Free energy of the two-species Widom–Rowlinson gas on the square lattice with second neighbours

The infinite square lattice with second neighbours has a site at each integer (x,y). Sites that differ by (1,0) or (0,1) share a bond of type 1, and those that differ by (1,−1) or (1,1) share a bond of type 2. Each site is empty (0, with n = 0) or holds a particle a or b (n = 1). cᵢⱼ is 1 for two particles of different species and otherwise 0. The Boltzmann weight has a factor (1 − cᵢⱼ) for each bond of type 1, (1/3)^cᵢⱼ for each bond of type 2 and 4^nᵢ for each site. Bound κ = lim Z^(1/N), where Z sums these weights on a rectangle of N sites with free boundaries. The free energy per site is −kT ln κ.

Bounds are rounded outwards (lower ones down, upper ones up), and the gaps between them come from the printed numbers.

Let λₙ and μₙ be the growth factors of Z per row on an open strip and on a cylinder, with rows of n sites. Building Z column by column instead uses a matrix S that is symmetric, because the weights are mirror symmetric. Rayleigh's principle for S, with half of a strip as trial vector, gives κ^(n−m) ≥ λₙ/λₘ for odd m < n, and tr Sⁿ gives κⁿ ≤ μₙ for even n (Calkin–Wilf).

Each growth factor is the top eigenvalue of a transfer matrix T. Rows equivalent under spatial symmetry or exchanging a with b form one class. Entry (i, j) sums the weights of all rows of class j that can follow one of class i. Rows that are forbidden, or that nothing can follow, are left out.

Strip of 1, on 0, a: T = [1 8; 1 4], so λ₁ = (5 + √41)/2 ≈ 5.7016.
Strip of 2, on 00, 0a, aa: 3T = [3 48 96; 3 28 48; 3 24 48] has the characteristic factor x³ − 79x² − 12x + 576, so λ₂ ≈ 26.353.
Cylinder of 2, joined both ways round, on 00, 0a, aa: 9T = [9 144 288; 9 76 144; 9 72 144] has the characteristic factor x³ − 229x² − 1332x + 5184, so μ₂ ≈ 26.065.
Strip of 3, on 000, 00a, 0a0, 0aa, a0a, a0b, aaa: 9T = [9 144 72 576 288 288 1152; 9 108 48 336 144 144 576; 9 96 36 288 160 96 576; 9 84 36 288 144 48 576; 9 72 40 288 144 0 576; 9 72 24 96 0 144 0; 9 72 36 288 144 0 576] maps (46, 25, 24, 23, 23, 5, 23) to (53550, 29274, 27710, 26802, 26358, 5718, 26262), so 26262/23 ≤ 9λ₃ ≤ 29274/25. Numerically, λ₃ ≈ 127.91.
Cylinder of 3, on 000, 00a, 0aa, aaa: 9T = [9 216 864 1152; 9 132 448 576; 9 112 432 576; 9 108 432 576] maps (2, 1, 1, 1) to (2250, 1174, 1138, 1134), so 2250/2 ≤ 9μ₃ ≤ 1174. Numerically, μ₃ ≈ 126.59.

Each eigenvalue lies between a Rayleigh quotient and the largest ratio (Tv)ᵢ/vᵢ of a positive vector (Collatz–Wielandt), and what follows uses those enclosures unrounded, or the exact values. The table takes the best m, and gives the least gap so far in ln κ over the estimated entropy, Δ ≈ 0.50 per site.
n | m | κ ≥ | κ ≤ | gap/Δ | time
2 | 1 | 4.6221 | 5.1054 | 20% | <0.01 s
3 | 1 | 4.7365 | – | 15% | <0.01 s
4 | 3 | 4.9408 | 5.0053 | 2.6% | <0.01 s
5 | 3 | 4.9591 | – | 1.9% | <0.01 s
6 | 5 | 4.9917 | 5.0007 | 0.36% | <0.01 s
7 | 5 | 4.9944 | – | 0.25% | <0.01 s
8 | 7 | 4.9991 | 5.0004 | 0.052% | 0.06 s
9 | 7 | 4.99951 | – | 0.036% | 0.05 s
10 | 9 | 5.00017 | 5.00034 | 0.0068% | 1 s
11 | 9 | 5.00022 | – | 0.0048% | 0.9 s
12 | 11 | 5.0003113 | 5.0003340 | 0.00091% | 10 s

The trial vector may also weight the states 0, a, b along each side of the strip: (1, 1, 0) lifts √(λ₃/λ₁) from 4.73656 to 5.00015, and (1, 1, 0) lifts √(λ₅/λ₃) from 4.9591081 to 5.0003325.

Altogether 5.0003325 ≤ κ ≤ 5.0003340, so 1.60950441 ≤ ln κ ≤ 1.60950472. With all weights raised to the powers 1 ∓ 0.005, μ₁₂ gives κ ≤ 4.9727160 and κ ≤ 5.0281445. As ln κ is convex in that power, chords to κ ≥ 5.0003325 bound its slope, the mean log weight per site: 1.1076 ≤ ⟨ln w⟩ ≤ 1.1094. So the entropy has 0.5001 ≤ ln κ − ⟨ln w⟩ ≤ 0.5020.